Truncating the repulsion without losing the lower bound

Example 1: MgBe⁻ at 3.80 Å (doublet), in cc-pVDZ

MgBe⁻, with its nuclei 3.80 Å apart along z. We keep 5 electrons in 26 localized ROHF/cc-pVDZ orbitals of the doublet, and freeze 12 core electrons. Filled in Hartree–Fock: 1 = s(Mg), 2 = s(Be). Half filled: 3 = πx(Mg–Be). Empty: 4 = py(Mg), 5 = pz(Mg), 6 = πx*(Mg–Be), 7 = py(Be), 8 = pz(Be). Outer (empty, and beyond the valence shells): 9–17 = s, px, py, pz, dxy, dyz, dz², dxz, dx²−y² on Mg; 18–26 = s, px, py, pz, dxy, dyz, dz², dxz, dx²−y² on Be.

H is the Hamiltonian in these orbitals, defined by its integrals rounded to doubles, and E₀ is its lowest doublet energy, in this finite basis and not the continuum. Energies are in millihartree, measured from the Hartree–Fock energy, rounded to −214.15060 hartree. Hartree–Fock means the solution that our iterations reach, which need not be the lowest. Bounds are proved, rounding errors included, and other numbers are only computed. The bounds are rounded outwards, and the windows between them come from the printed numbers. A solve can stop short of its optimum, usually by under 0.1 millihartree, so two solves of the same program can differ slightly.

A lower bound comes from a semidefinite program that writes H minus the bound as a sum of squares, plus terms that vanish at this electron number and spin. The P, Q and G conditions supply the squares O†O in which O is a sum of terms a_p a_q (P), of terms a†_p a†_q (Q), or of terms a†_p a_q and a constant (G). The T2′ condition supplies (C + u)†(C + u) + (C + v)(C + v)†, whose three-body parts cancel. Here C is a sum of cubic terms a†_p a_q a_r, and u and v are sums of single annihilators. We take the state with S_z = S, and use the terms of T2′ that change S_z by ½. The dual program minimizes the energy over one- and two-electron density matrices that give the vanishing terms a zero mean and no allowed square a negative one. No real state need have these relaxed density matrices.

An upper bound comes from a trial state, for which we try two or more choices of orbitals and starting point, suggested by a rough solve with T2′, and keep the most promising. Apart from the bound, we compute the state's second-order perturbation correction, from a random sample of its terms if there are too many to sum.

A selected-CI trial state of about 100,000 determinants in localized orbitals gives E₀ ≤ −96.38, and second-order perturbation theory would lower its energy by less than 0.01. P, Q and G give E₀ ≥ −108.16, so the window between the bounds is 11.78 wide. Adding T2′ gives E₀ ≥ −96.96, a window of 0.58.

Large calculations often approximate the integrals by a few factors, but simply dropping the rest could move the energy either way. Here is a truncation that can only lower it. As a matrix on the 26·27/2 = 351 pairs of orbitals, (pq|rs) is positive semidefinite, so it is a sum of products L_pq L_rs, with symmetric factors L. Let L̂ = Σ L_pq a†_p a_q, summed over spin. Each factor contributes ½L̂² to H, less a one-electron term that cancels the self-repulsion. We keep every one-electron term. But for all except the first k factors we replace ½L̂² by its tangent ℓL̂ − ½ℓ², which lowers H by the square ½(L̂ − ℓ)². We then bound what is left with P, Q, G and T2′.

With ℓ equal to the trial state's mean of L̂, the loss is, to first order, half the sum of the dropped factors' variances, unless the truncation brings another state down. Any orthogonal mixing of the factors gives the same integrals, so we compare four ways to choose them. For each we show some factors, with their largest elements L_pq in √hartree, and then truncate further and further.

Eigenvectors. Diagonalize the matrix (pq|rs) on ordered pairs, and take the largest eigenvalues first.
factor | largest elements | Σ L_pq² | variance in the trial state
1 | 0.54 at 8,8: pz(Be), pz(Be); 0.53 at 24,24; 0.53 at 23,23 | 5400 | 30
2 | 0.36 at 13,13: outer dxy(Mg), outer dxy(Mg); 0.36 at 17,17; 0.34 at 16,16 | 2100 | 82
3 | 0.22 at 8,2: pz(Be), s(Be); 0.21 at 24,8; 0.17 at 23,7 | 570 | 100
5 | 0.24 at 7,2: py(Be), s(Be); 0.19 at 23,8; −0.18 at 26,7 | 570 | 120
8 | 0.17 at 5,1: pz(Mg), s(Mg); 0.14 at 15,5; 0.13 at 8,2 | 420 | 94
34 | 0.10 at 22,7: outer dxy(Be), py(Be); 0.09 at 26,6; −0.05 at 26,3 | 52 | 1.6
47 | 0.07 at 25,24: outer dxz(Be), outer dz²(Be); −0.05 at 16,15; 0.03 at 12,3 | 24 | 1.3
Keeping the first k:
k | largest error in an integral | half the dropped variance in Hartree–Fock | in the trial state | E₀ ≥ | loss
172 | 0.0013 | 0.0098 | 0.0094 | −96.99 | 0.03
116 | 0.27 | 0.97 | 0.88 | −97.85 | 0.89
89 | 1.3 | 3.4 | 3.2 | −100.16 | 3.20
56 | 12 | 12 | 13 | −109.73 | 12.77
43 | 13 | 23 | 25 | −122.43 | 25.47
26 | 15 | 51 | 67 | −167.52 | 70.56

Pivoted Cholesky. Each factor removes the largest remaining diagonal element (pq|pq).
factor | largest elements | Σ L_pq² | variance in the trial state
1 | 0.61 at 24,24: outer dz²(Be), outer dz²(Be); 0.59 at 8,8; 0.57 at 23,23 | 4400 | 51
2 | 0.53 at 13,13: outer dxy(Mg), outer dxy(Mg); 0.49 at 17,17; 0.46 at 16,16 | 2400 | 53
3 | 0.29 at 26,26: outer dx²−y²(Be), outer dx²−y²(Be); 0.21 at 22,22; 0.21 at 7,7 | 390 | 48
5 | 0.27 at 7,2: py(Be), s(Be); 0.21 at 23,8; −0.21 at 26,7 | 550 | 120
23 | 0.17 at 12,12: outer pz(Mg), outer pz(Mg); 0.10 at 11,11; 0.09 at 9,9 | 130 | 20
43 | 0.11 at 26,7: outer dx²−y²(Be), py(Be); −0.08 at 22,6; 0.05 at 22,3 | 50 | 1.6
46 | 0.11 at 9,3: outer s(Mg), πx(Mg–Be); 0.07 at 10,9; 0.06 at 10,1 | 70 | 14
Keeping the first k:
k | largest error in an integral | half the dropped variance in Hartree–Fock | in the trial state | E₀ ≥ | loss
172 | 0.0045 | 0.027 | 0.022 | −97.01 | 0.05
116 | 0.27 | 1.6 | 1.4 | −98.35 | 1.39
89 | 1.8 | 7.6 | 6.4 | −103.55 | 6.59
56 | 8.7 | 30 | 29 | −128.09 | 31.13
43 | 13 | 91 | 79 | −187.86 | 90.90
26 | 28 | 210 | 180 | −306.34 | 209.38

Fluctuations in Hartree–Fock. Mix the factors so that their covariance matrix in Hartree–Fock is diagonal, and take the largest variance first. To break ties, we first add 10⁻⁴ times their overlap matrix Σ L_pq L′_pq.
factor | largest elements | Σ L_pq² | variance in the trial state
1 | 0.24 at 8,2: pz(Be), s(Be); 0.22 at 24,8; 0.18 at 23,7 | 770 | 110
2 | 0.25 at 7,2: py(Be), s(Be); 0.20 at 23,8; −0.19 at 26,7 | 570 | 120
3 | 0.21 at 6,2: πx*(Mg–Be), s(Be); −0.20 at 25,8; −0.20 at 22,7 | 560 | 120
5 | 0.21 at 4,1: py(Mg), s(Mg); 0.16 at 14,5; −0.16 at 17,4 | 460 | 100
16 | 0.20 at 14,14: outer dyz(Mg), outer dyz(Mg); −0.15 at 17,1; 0.13 at 4,4 | 250 | 59
28 | 0.08 at 16,5: outer dxz(Mg), pz(Mg); 0.05 at 25,8; −0.04 at 15,10 | 46 | 7.0
40 | 0.05 at 23,23: outer dyz(Be), outer dyz(Be); 0.05 at 24,24; 0.04 at 25,25 | 43 | 2.8
Keeping the first k:
k | largest error in an integral | half the dropped variance in Hartree–Fock | in the trial state | E₀ ≥ | loss
172 | 0.0057 | under 0.001 | 0.0045 | −96.95 | within rounding
116 | 0.71 | under 0.001 | 0.36 | −97.31 | 0.35
89 | 4.1 | under 0.001 | 1.8 | −98.77 | 1.81
56 | 19 | 0.093 | 7.7 | −105.66 | 8.70
43 | 160 | 1.9 | 21 | −119.83 | 22.87
26 | 170 | 30 | 55 | −156.45 | 59.49

Fluctuations in the trial state. Do the same with their covariance in the trial state.
factor | largest elements | Σ L_pq² | variance in the trial state
1 | 0.26 at 7,2: py(Be), s(Be); 0.21 at 23,8; −0.20 at 26,7 | 560 | 120
2 | 0.21 at 25,8: outer dxz(Be), pz(Be); −0.21 at 6,2; 0.20 at 22,7 | 560 | 120
3 | 0.41 at 8,8: pz(Be), pz(Be); 0.36 at 24,24; 0.35 at 7,7 | 1700 | 110
5 | 0.18 at 16,5: outer dxz(Mg), pz(Mg); 0.17 at 13,4; 0.15 at 10,9 | 460 | 100
13 | 0.18 at 26,2: outer dx²−y²(Be), s(Be); −0.16 at 7,7; −0.12 at 26,24 | 190 | 66
16 | 0.17 at 17,1: outer dx²−y²(Mg), s(Mg); −0.12 at 17,15; −0.11 at 4,4 | 170 | 58
50 | 0.18 at 25,25: outer dxz(Be), outer dxz(Be); 0.18 at 23,23; 0.17 at 16,16 | 540 | 0.42
Keeping the first k:
k | largest error in an integral | half the dropped variance in Hartree–Fock | in the trial state | E₀ ≥ | loss
172 | 0.035 | 0.0045 | under 0.001 | −96.99 | 0.03
116 | 1.9 | 0.35 | 0.051 | −97.03 | 0.07
89 | 12 | 0.91 | 0.28 | −97.32 | 0.36
56 | 110 | 3.6 | 2.2 | −99.76 | 2.80
43 | 170 | 14 | 6.4 | −113.66 | 16.70
26 | 170 | 40 | 46 | −153.72 | 56.76

The point ℓ can matter too. Any other choice adds ½ Σ (⟨L̂⟩ − ℓ)² to the first-order loss. Keeping 89 eigenvectors:
ℓ for each factor | that addition, in the trial state | E₀ ≥ | loss
its mean in the trial state | 0 | −100.16 | 3.20
its mean in Hartree–Fock | 0.087 | −100.25 | 3.29
0 | 1.5 | −101.61 | 4.65

Among these tries, the fewest factors that still beat P, Q and G on the whole H are 56 for Hartree–Fock fluctuations, 56 for trial-state fluctuations, 89 for eigenvectors and 89 for Cholesky factors.

Example 2: the radical Al₂H₅Si (SMILES [AlH2][SiH][AlH2]) with the three bonds at Si each 16° out of plane, in the valence orbitals of 6-31G

The definitions and methods carry over from above, with every symbol now referring to this example.

The radical Al₂H₅Si (SMILES [AlH2][SiH][AlH2], with its heavy atoms numbered from the left), with the three bonds at Si each 16° out of plane. Its nuclei are fixed at these points, in Å:
Al1 0.045 0.257 −2.272
Si 0.009 −0.56 0
Al3 0.045 0.257 2.272
H4 −0.648 1.538 −2.867
H5 0.731 −0.452 −3.494
H6 −1.456 −1.011 0
H7 −0.648 1.538 2.867
H8 0.731 −0.452 3.494
We keep 15 electrons in 17 localized ROHF/6-31G valence orbitals of the doublet, freeze 30 core electrons and leave out everything beyond the span of the intrinsic atomic orbitals (built on a minimal ANO-RCC basis). Filled in Hartree–Fock: 1 = σ(Al1–Si), 2 = σ(Al1–H4), 3 = σ(Al1–H5), 4 = σ(Si–Al3), 5 = σ(Si–H6), 6 = σ(Al3–H7), 7 = σ(Al3–H8). Half filled: 8 = sp(Si). Empty: 9 = p(Al1), 10 = σ*(Al1–Si), 11 = σ*(Al1–H4), 12 = σ*(Al1–H5), 13 = σ*(Si–Al3), 14 = σ*(Si–H6), 15 = p(Al3), 16 = σ*(Al3–H7), 17 = σ*(Al3–H8).

Energies are in millihartree, measured from the Hartree–Fock energy, rounded to −775.48862 hartree.

A selected-CI trial state of about 500,000 determinants in localized orbitals gives E₀ ≤ −107.0, and second-order perturbation theory would lower its energy by 0.13. P, Q and G give E₀ ≥ −154.8, so the window between the bounds is 47.8 wide. Adding T2′ gives E₀ ≥ −108.3, a window of 1.3.

Eigenvectors.
factor | largest elements | Σ L_pq² | variance in the trial state
1 | 0.53 at 4,4: σ(Si–Al3), σ(Si–Al3); 0.53 at 1,1; 0.52 at 14,14 | 3600 | 8.4
2 | 0.39 at 7,7: σ(Al3–H8), σ(Al3–H8); −0.39 at 3,3; 0.37 at 6,6 | 1400 | 73
3 | 0.38 at 5,5: σ(Si–H6), σ(Si–H6); 0.36 at 14,14; −0.24 at 6,6 | 960 | 130
5 | 0.26 at 2,2: σ(Al1–H4), σ(Al1–H4); −0.26 at 6,6; −0.25 at 3,3 | 640 | 160
14 | 0.08 at 17,7: σ*(Al3–H8), σ(Al3–H8); −0.08 at 12,3; 0.07 at 11,10 | 140 | 69
18 | 0.06 at 4,4: σ(Si–Al3), σ(Si–Al3); −0.06 at 1,1; 0.04 at 14,1 | 58 | 23
26 | 0.05 at 9,9: p(Al1), p(Al1); −0.05 at 15,15; 0.05 at 15,13 | 36 | 14
Keeping the first k:
k | largest error in an integral | half the dropped variance in Hartree–Fock | in the trial state | E₀ ≥ | loss
100 | 7.5×10⁻⁴ | 0.016 | 0.016 | −108.4 | 0.1
76 | 0.0071 | 0.15 | 0.15 | −108.5 | 0.2
55 | 0.35 | 3.3 | 3.3 | −111.6 | 3.3
37 | 4.2 | 25 | 26 | −134.5 | 26.2
29 | 7.7 | 58 | 59 | −167.9 | 59.6
18 | 22 | 150 | 150 | −260.8 | 152.5

Pivoted Cholesky.
factor | largest elements | Σ L_pq² | variance in the trial state
1 | 0.73 at 7,7: σ(Al3–H8), σ(Al3–H8); 0.63 at 17,17; 0.38 at 15,15 | 1900 | 61
2 | 0.72 at 3,3: σ(Al1–H5), σ(Al1–H5); 0.62 at 12,12; 0.37 at 9,9 | 1700 | 69
3 | 0.68 at 5,5: σ(Si–H6), σ(Si–H6); 0.60 at 14,14; 0.32 at 8,8 | 1400 | 100
5 | 0.63 at 2,2: σ(Al1–H4), σ(Al1–H4); 0.51 at 11,11; 0.21 at 9,9 | 900 | 110
9 | 0.28 at 15,15: p(Al3), p(Al3); 0.14 at 16,6; 0.14 at 17,7 | 190 | 84
22 | 0.13 at 14,14: σ*(Si–H6), σ*(Si–H6); 0.02 at 4,1; −0.01 at 10,4 | 21 | 2.5
25 | 0.13 at 17,17: σ*(Al3–H8), σ*(Al3–H8); −0.02 at 13,7; 0.02 at 17,4 | 20 | 3.4
Keeping the first k:
k | largest error in an integral | half the dropped variance in Hartree–Fock | in the trial state | E₀ ≥ | loss
100 | 0.0040 | 0.032 | 0.032 | −108.4 | 0.1
76 | 0.031 | 0.24 | 0.25 | −108.6 | 0.3
55 | 0.98 | 6.9 | 6.9 | −115.2 | 6.9
37 | 6.3 | 80 | 78 | −186.9 | 78.6
29 | 15 | 180 | 170 | −280.4 | 172.1
18 | 23 | 300 | 290 | −405.6 | 297.3

Fluctuations in Hartree–Fock.
factor | largest elements | Σ L_pq² | variance in the trial state
1 | 0.31 at 14,5: σ*(Si–H6), σ(Si–H6); 0.23 at 8,8; 0.22 at 4,4 | 540 | 210
2 | 0.17 at 16,6: σ*(Al3–H7), σ(Al3–H7); −0.17 at 11,2; 0.16 at 17,7 | 360 | 190
3 | 0.20 at 12,3: σ*(Al1–H5), σ(Al1–H5); 0.20 at 17,7; 0.14 at 11,2 | 380 | 190
5 | 0.22 at 3,3: σ(Al1–H5), σ(Al1–H5); −0.22 at 7,7; −0.20 at 2,2 | 550 | 190
8 | 0.10 at 14,4: σ*(Si–H6), σ(Si–Al3); 0.10 at 14,1; 0.08 at 5,5 | 200 | 94
13 | 0.12 at 1,1: σ(Al1–Si), σ(Al1–Si); 0.12 at 4,4; 0.10 at 5,5 | 190 | 66
22 | 0.07 at 1,1: σ(Al1–Si), σ(Al1–Si); −0.07 at 4,4; −0.05 at 13,13 | 62 | 17
Keeping the first k:
k | largest error in an integral | half the dropped variance in Hartree–Fock | in the trial state | E₀ ≥ | loss
100 | 0.089 | under 0.001 | 0.021 | −108.4 | 0.1
76 | 3.1 | under 0.001 | 0.69 | −109.1 | 0.8
55 | 9.2 | 0.075 | 2.0 | −110.5 | 2.2
37 | 210 | 4.3 | 8.7 | −117.6 | 9.3
29 | 270 | 15 | 23 | −133.7 | 25.4
18 | 290 | 83 | 94 | −209.0 | 100.7

Fluctuations in the trial state.
factor | largest elements | Σ L_pq² | variance in the trial state
1 | 0.32 at 14,5: σ*(Si–H6), σ(Si–H6); 0.22 at 8,8; 0.22 at 4,4 | 530 | 210
2 | 0.19 at 12,3: σ*(Al1–H5), σ(Al1–H5); 0.19 at 17,7; 0.14 at 16,6 | 380 | 190
3 | 0.17 at 17,7: σ*(Al3–H8), σ(Al3–H8); −0.17 at 12,3; 0.17 at 16,6 | 370 | 190
5 | 0.22 at 3,3: σ(Al1–H5), σ(Al1–H5); −0.22 at 7,7; −0.20 at 2,2 | 550 | 190
7 | 0.27 at 3,3: σ(Al1–H5), σ(Al1–H5); −0.27 at 7,7; −0.27 at 17,17 | 860 | 96
15 | 0.18 at 6,6: σ(Al3–H7), σ(Al3–H7); −0.18 at 2,2; −0.13 at 11,11 | 230 | 55
22 | 0.07 at 4,4: σ(Si–Al3), σ(Si–Al3); −0.07 at 1,1; 0.05 at 13,13 | 62 | 17
Keeping the first k:
k | largest error in an integral | half the dropped variance in Hartree–Fock | in the trial state | E₀ ≥ | loss
100 | 0.020 | 0.0018 | 0.0042 | −108.3 | within rounding
76 | 0.10 | 0.030 | 0.050 | −108.4 | 0.1
55 | 13 | 0.28 | 0.81 | −109.2 | 0.9
37 | 200 | 5.0 | 7.8 | −116.4 | 8.1
29 | 270 | 16 | 23 | −132.8 | 24.5
18 | 290 | 84 | 94 | −208.3 | 100.0

The point ℓ can matter too. Keeping 55 eigenvectors:
ℓ for each factor | that addition, in the trial state | E₀ ≥ | loss
its mean in the trial state | 0 | −111.6 | 3.3
its mean in Hartree–Fock | 0.0015 | −111.6 | 3.3
0 | 0.74 | −112.4 | 4.1

Among these tries, the fewest factors that still beat P, Q and G on the whole H are 29 for Hartree–Fock fluctuations, 29 for trial-state fluctuations, 37 for eigenvectors and 55 for Cholesky factors.